Sturmian bounds for H₁₀⁹⁺ as a twisted pentagonal prism

Nuclei 1–5 (charge 1) are at height z = 1, 1.7 from the z axis, at azimuths 9°, 81°, …, 297°; nuclei 6–10 (charge 1) are at height z = −1, 1.7 from the z axis, at azimuths −9°, 63°, …, 279°. They are held fixed. An electron in ℝ³, at distances r₁, …, r₁₀ from them, has H = −½Δ − 1/r₁ − … − 1/r₁₀ in atomic units. We enclose its ground energy E.

Bounds are rounded outwards (lower ones down, upper ones up). Gaps come from the printed bounds.

The point group D₅ makes all 10 sites equivalent. The table gives the distances Rᵢⱼ, the potential of the other charges Zⱼ, and ⟨H⟩ (rounded up) in each nucleus's own 1s orbital. Distances, overlaps and matrices are shown rounded, but used unrounded.
site | to 1–10 | Σ Zⱼ/Rᵢⱼ | 1s energy
1 | 1.998 (×2), 2.07, 2.53, 3.13, 3.23 (×2), 3.63, 3.91 | 3.35 | −3.75
Site 1 gives E ≤ −3.75, and merging all 10 units of charge gives E ≥ −50.

In the inner product of −½Δ + k²/2, k/rᵢ = Σₙ Pᵢₙ/n, where Pᵢₙ projects on the n² Sturmians of shell n about site i (hydrogen orbitals, all with exponent k). So H ≥ −k²/2 exactly when K = Σ ZᵢPᵢₙ/n is at most k (Birman–Schwinger). Past shell N, replacing 1/n by 1/(N+1) raises K and gives a lower bound on E, while replacing it by 0 gives an upper bound. As Σₙ Pᵢₙ = 1, either leaves a finite matrix.

For N = 1, K ≤ 5 + ½Σ ZᵢPᵢ₁, and that sum's nonzero eigenvalues are those of Mᵢⱼ = S(Rᵢⱼ)Zⱼ, with the overlap S(R) = (1+kR)e^(−kR). For a positive v, the top one lies between the least and greatest (Mv)ᵢ/vᵢ (Collatz–Wielandt). At k = 5.6, S(1.998) = 0.00017 and the rest are under 0.0005. Each row sums to 1 + 2×0.00017 + …, which unrounded is at most 1.001. So K ≤ 5 + 1.001/2 ≤ 5.6, and E ≥ −15.68.
For the upper bound, K ≥ Σ ZᵢPᵢ₁. At k = 1.65, S(1.998) = 0.159, S(2.07) = 0.145, S(2.53) = 0.080, S(3.13) = 0.035, S(3.23) = 0.031, S(3.63) = 0.018 and S(3.91) = 0.012. Each row sums to 1 + 2×0.159 + 0.145 + 0.080 + 0.035 + 2×0.031 + 0.018 + 0.012, which unrounded is at least 1.668. So K reaches 1.668 ≥ 1.65, and E ≤ −1.36125.

More shells, with k tuned, give these bounds in interval arithmetic. Only functions invariant under D₅ are needed, as the ground state is positive.
N | functions | tail 10/(N+1) | lower | upper | gap/(−E) | time
1 | 1 | 5 | −15.2 | −1.3 | 307% | 30 ms
2 | 5 | 10/3 | −8.03 | −2.19 | 129% | 10 ms
3 | 14 | 5/2 | −5.49 | −3.07 | 53% | 30 ms
4 | 30 | 2 | −4.75 | −3.82 | 21% | 20 ms
6 | 91 | 10/7 | −4.553 | −4.459 | 2.1% | 50 ms
8 | 204 | 10/9 | −4.538 | −4.514 | 0.53% | 90 ms
12 | 650 | 10/13 | −4.5312 | −4.5250 | 0.14% | 0.7 s
16 | 1496 | 10/17 | −4.5300 | −4.5276 | 0.053% | 5.6 s
17 | 1785 | 5/9 | −4.5299 | −4.5278 | 0.046% | 8.6 s
From N = 8 to 17 the gap falls like N^−3.2. The upper bound passes site 1's −3.75 by N = 4. An uncertified Ritz calculation in 466 Gaussians gives −4.5290.

A cut only misprices the weight beyond it. Here, uncertified, are the N = 17 trial state's weights ⟨Pᵢₙ⟩ in percent, the Gaussians' ⟨1/rᵢ⟩ = −∂E/∂Zᵢ, and the same derivative of the N = 2 lower bound.
site | n=1 | 2 | 3 | 4 | 5 | 6 | n>6 | ⟨1/rᵢ⟩ | at N=2
1 | 4.0 | 11.0 | 21.6 | 27.6 | 21.2 | 9.8 | 4.8 | 0.502 | 1.58
So ⟨−½Δ⟩ ≈ −4.529 + 10×0.502 ≈ 0.49.

Multiplying every length by t, at N = 12, with the nuclear repulsion U ≥ 16.74/t:
t | E | gap/(−E) | E + U at least
0.25 | [−14.2067, −14.2032] | 0.025% | 52.7
0.5 | [−8.2403, −8.2362] | 0.050% | 25.2
0.75 | [−5.8365, −5.8315] | 0.086% | 16.4
1 | [−4.5312, −4.5250] | 0.14% | 12.2
1.25 | [−3.7104, −3.7023] | 0.22% | 9.68
1.5 | [−3.147, −3.135] | 0.38% | 8.01
2 | [−2.427, −2.406] | 0.87% | 5.94
E rises with t (Lieb–Simon), so each row's lower bound holds out to the next, starting from −50 at t = 0. That keeps E + U above hydrogen's −0.5 for all t ≤ 2.